Weighted clusters for the spin-1/2 XY model on the J₁–J₂ honeycomb lattice, J = (1, 0.4), Δ = 0

Spins 1/2 sit on the infinite J₁–J₂ honeycomb lattice. Its 2D cell has two sites (A1, A2), and A2(−1,0) is A2 shifted by (−1,0) cells. Each cell's nine bonds form two symmetry classes:
class 1, J₁ = 1: A1–A2, A1–A2(−1,0), A1–A2(0,−1) (first neighbours, making a connected net)
class 2, J₂ = 0.4: A1–A1(1,0), A1–A1(0,1), A1–A1(1,−1), A2–A2(1,0), A2–A2(0,1), A2–A2(1,−1) (second neighbours, making separate nets)
H = Σ J (SˣᵢSˣⱼ + SʸᵢSʸⱼ + Δ SᶻᵢSᶻⱼ) counts each bond once, with Δ = 0 and ħ = 1. Bound the ground-state energy per site, e.

Bounds are rounded outwards (lower ones down, upper ones up), and a tiny safety margin can shift even round values. Unless stated otherwise, gaps and percentages come from the printed numbers.

Let t₁, t₂ be the means of ⟨SˣSˣ + SʸSʸ⟩ over each class and z₁, z₂ those of ⟨SᶻSᶻ⟩ over each class. Then e = 1.5 t₁ + 1.2 t₂. One bond splits by its total Sᶻ, with levels −0.5, 0.5, 0 in class 1; −0.2, 0.2, 0 in class 2. Term by term, e ≥ −(3/2) × 0.5 − 3 × 0.2 = −1.3500.

Any state bounds e from above. These repeat a unit along the given cell vectors, perhaps with commuting or disjoint gates on top, so that interval arithmetic can evaluate them on the infinite lattice.
optimized unit | repeated by | e ≤
18 unentangled spins | (3,−3) (1,2) | −0.2280
ten spins with 45 commuting gates exp(−iθSᶻSᶻ), one a bond, in local axes | (2,−5) (1,0) | −0.2769
one 16-site cluster | (3,−2) (1,2) | −0.2821
one 16-site cluster joined by three 4-site gates | (3,−2) (1,2) | −0.2913

For Anderson's cluster bound, spread one cell's total couplings, 3 for t₁, 2.4 for t₂, 0 for z₁ and 0 for z₂, over the matching terms in a cluster, to make an operator W. Averaged over its symmetry copies, ⟨W⟩ = 2e in the ground state, so e ≥ λ/2 for its lowest eigenvalue λ. The weights can be tuned, and other terms added with weights that cancel over equivalent places, since neither changes that average. These are six of 50 clusters tried with tuned weights, each the best trade-off of bound and simplicity in its size range, except II, picked as a weaker contrast:
I, a triangle with two of its 14 neighbours: A1, A2, A1(1,0), A1(0,1), A1(1,−1)
II, a class-2 triangle with three of its 15 neighbours: A1, A1(1,0), A1(1,−1), A2, A2(0,−1), A2(1,−1)
III, A1 with six of its nine neighbours: A1, A2(−1,0), A2(0,−1), A1(−1,0), A1(0,−1), A1(1,−1), A1(−1,1)
IV, A1 with seven of its nine neighbours and one further site: A1, A2, A2(−1,0), A2(0,−1), A1(−1,0), A1(0,−1), A2(−1,−1), A1(1,−1), A1(−1,1)
V, a class-2 triangle with nine of its 15 neighbours: A1, A1(1,0), A1(1,−1), A2, A2(0,−1), A2(1,−1), A1(0,1), A1(0,−1), A1(2,−1), A2(1,0), A2(−1,0), A2(1,−2)
VI, a class-1 bond with its twelve neighbours: A1, A2, A1(1,0), A1(0,1), A2(−1,0), A2(0,−1), A1(1,−1), A1(−1,1), A2(1,−1), A2(−1,1), A1(−1,0), A1(0,−1), A2(1,0), A2(0,1)

The table has certified lower bounds on e, with the number of free weights in brackets. The gap is from a row's best bound to the best trial state's energy, relative to that energy's magnitude, 0.2913.
cluster | sites | bonds by class | equal weights | tuned weights | added pair terms | added four-site terms | gap | seconds
I | 5 | 3+5 | −0.4877 | −0.4171 (6) | none free | −0.4171 (9) | 43% | <0.1
II | 6 | 6+6 | −0.4501 | none free | none free | none free | 55% | 0.1
III | 7 | 6+8 | −0.4135 | −0.3656 (12) | none free | −0.3528 (39) | 21% | 0.3
IV | 9 | 9+12 | −0.3914 | −0.3390 (20) | −0.3374 (30) | not run | 16% | 0.5
V | 12 | 12+18 | −0.3972 | −0.3291 (4) | −0.3271 (6) | −0.3226 (40) | 11% | 6
VI | 14 | 15+24 | −0.4009 | −0.3240 (20) | −0.3226 (38) | not run | 11% | 27
On V, tuned weights close 64% of the gap from −0.3972, added pair terms 1.9% and added four-site terms 4.2%. The 5 sites of I beat the 6 of II by 0.033.

Number the sites of V from 1 to 12. Each row's terms share its weight evenly.
for | terms | equal weight | mean in a ground state of that W | tuned weight
t₁ | 1–4, 1–5, 2–4, 2–6, 3–5, 3–6 | 1.5 | 0.013 | 2.225
t₁ | 1–11, 2–10, 3–12, 4–7, 5–8, 6–9 | 1.5 | −0.474 | 0.775
t₂ | 1–2, 1–3, 2–3, 4–5, 4–6, 5–6 | 0.8 | −0.091 | 1.102
t₂ | 1–7, 1–8, 2–7, 2–9, 3–8, 3–9, 4–10, 4–11, 5–11, 5–12, 6–10, 6–12 | 1.6 | −0.019 | 1.298
z₁ | 1–4, 1–5, 2–4, 2–6, 3–5, 3–6 | 0 | 0.002 | −0.273
z₁ | 1–11, 2–10, 3–12, 4–7, 5–8, 6–9 | 0 | −0.226 | 0.273
z₂ | 1–2, 1–3, 2–3, 4–5, 4–6, 5–6 | 0 | −0.012 | 0.049
z₂ | 1–7, 1–8, 2–7, 2–9, 3–8, 3–9, 4–10, 4–11, 5–11, 5–12, 6–10, 6–12 | 0 | −0.004 | −0.049
Equal weights let t₁ be −0.474 on 1–11 but 0.013 on the equivalent 1–4. Tuning gives these two terms the weights 0.13 and 0.37, and both means become −0.165 in a mixture of the tuned W's lowest states. For total Sᶻ = 0, 1, 2, 3, 4, W's lowest levels are −0.6581, −0.6518, −0.6286, −0.5830, −0.4422, and no other sector goes below the least of them. With these rounded weights, interval Cholesky factorization proves W ≥ −0.6582, so e ≥ −0.3291.

That optimum still tells apart operators that the lattice makes equivalent. Added terms equalize the sets (a) and (b) in turn.
set | added terms | mean just before its turn | weight
(a) | SˣSˣ + SʸSʸ on 1–6, 2–5, 3–4 | 0.157 | −0.114
(a) | SˣSˣ + SʸSʸ on 7–10, 7–11, 8–11, 8–12, 9–10, 9–12 | 0.202 | 0.114
(b) | Sᶻ₁Sᶻ₆, Sᶻ₂Sᶻ₅, Sᶻ₃Sᶻ₄ | −0.015 | 0.058
(b) | Sᶻ₇Sᶻ₁₀, Sᶻ₇Sᶻ₁₁, Sᶻ₈Sᶻ₁₁, Sᶻ₈Sᶻ₁₂, Sᶻ₉Sᶻ₁₀, Sᶻ₉Sᶻ₁₂ | −0.035 | −0.058
The eight earlier weights are now 2.095, 0.905, 0.92, 1.48, −0.082, 0.082, 0.276, −0.276. With this rounding, W ≥ −0.6542, so e ≥ −0.3271, a gain of 0.002. With unrounded weights, the two steps bring 86% and 14% of the gain.

The best lower bound is the table's entry for V with added four-site terms, whose certificate isn't printed. So −0.3226 ≤ e ≤ −0.2913, which is 0.0633 to 0.0946 below the unentangled state's −0.2280. Diagonalizing 16 sites with periods (3,−2) (1,2) gives an uncertified −0.3080.
uncertified mean | optimum of cluster V | best trial state | difference × coefficient in e
t₁ | −0.1642 | −0.1487 | 0.0233
t₂ | −0.0635 | −0.0570 | 0.0078
z₁ | −0.0665 | −0.0553 | 0.0000
z₂ | −0.0064 | −0.0028 | 0.0000
The last column adds up to 0.0311, which differs from cluster V's gap of 0.0313 owing to rounding.

Retuning cluster V, without added terms, at other values of Δ gives these bounds, beside its uncertified means:
Δ | e ≥ | t₁ | t₂ | z₁ | z₂
−0.6 | −0.4051 | 0.00 | 0.00 | 0.25 | 0.25
−0.4 | −0.2881 | −0.15 | −0.08 | −0.05 | −0.01
−0.2 | −0.3076 | −0.16 | −0.07 | −0.06 | −0.01
0.2 | −0.3520 | −0.17 | −0.06 | −0.07 | −0.01
0.4 | −0.3763 | −0.17 | −0.06 | −0.07 | −0.02
0.8 | −0.4313 | −0.15 | −0.07 | −0.07 | −0.03
Used as a trial state at another Δ, the original ground state has energy e + (1.5 z₁ + 1.2 z₂)(Δ), which can't be below that row's bound. Since e ≤ −0.2913, Δ = 0.8 gives 1.5 z₁ + 1.2 z₂ ≥ (−0.4313 + 0.2913)/0.8 ≥ −0.175 and Δ = −0.4 gives 1.5 z₁ + 1.2 z₂ ≤ (−0.2881 + 0.2913)/(−0.4) ≤ −0.008.